The Neumann gap of a hexomino

· · A B
· C D ·
E F · ·

With ∂ψ/∂n = 0 on the boundary of these 6 unit squares, the continuum −∇² has λ₁ = 0. Bound λ₂. How good are the upper bounds from its area and moments?

Bounds are rounded outwards (lower ones down, upper ones up). Widths and ratios come from the printed bounds.

Let m be the mean of ψ on a square. Over adjacent pairs, Σ(m − m′)² ≤ ∫|∇ψ|², and the variance within the squares is at most ∫|∇ψ|²/π². Adding the variances between and within them gives 1/λ₂ ≤ 1/a + 1/π², where a is the gap of the squares' graph Laplacian.

The graph is a tree. Join every pair of squares by its path. By Cauchy–Schwarz, 6/a is at most the largest total length of the paths through one link.

link | smaller side | sizes | each side's summed distances to it | total length
CD | CEF | 3, 3 | 3, 3 | 3×3 + 3×3 + 3×3 = 27
AD | AB | 2, 4 | 1, 6 | 2×4 + 4×1 + 2×6 = 24
CF | EF | 2, 4 | 1, 6 | 2×4 + 4×1 + 2×6 = 24
AB | B | 1, 5 | 0, 10 | 5 + 10 = 15
EF | E | 1, 5 | 0, 10 | 5 + 10 = 15

So a ≥ 2/9 and λ₂ ≥ 0.217. The Laplacian has the diagonal (2, 1, 2, 2, 1, 2). With 0.267 taken off it, the pivots are 1.73, 0.156, 1.73, −1.56, 0.733, 0.0057. Only D's is negative, so a > 0.267 and λ₂ ≥ 0.259. From above, try a bilinear ψ with these corner values:

  ·   · −16 −18 −21
  ·   6  −5 −14 −22
 22  14   5  −6   ·
 21  18  16   ·   ·

Summed from A to F, ∫|∇ψ|² = (568 + 220 + 1090 + 1090 + 220 + 568)/6 = 626, ∫ψ² = (6592 + 12760 + 1444 + 1444 + 12760 + 6592)/36 = 3466/3 and ∫ψ = 0. Without its mean, ψ gives λ₂ ≤ 0.542. On triangles of diameter h, Crouzeix–Raviart elements with Liu's correction, and conforming linear ones, give these lower and upper bounds:

h | edges | lower | upper | width/upper | time
1 | 43 | 0.349 | 0.542 | 36% | 10 ms
1/2 | 158 | 0.387 | 0.461 | 16% | 20 ms
1/4 | 604 | 0.405 | 0.434 | 6.7% | 30 ms
1/8 | 2360 | 0.413 | 0.425 | 2.8% | 0.1 s (also bounding λ₃ to λ₆)

From the picture's lower left corner, the centroid is (2, 3/2), the variances of x and y are 1 and 3/4, and their covariance is 2/3. So 4x + 3y, less its mean, gives λ₂ ≤ 0.646, which is 1.5 times the table's 0.425. The disc of equal area (Szegő–Weinberger) gives 1.8412²π/6 ≤ 1.78, or 4.2 times.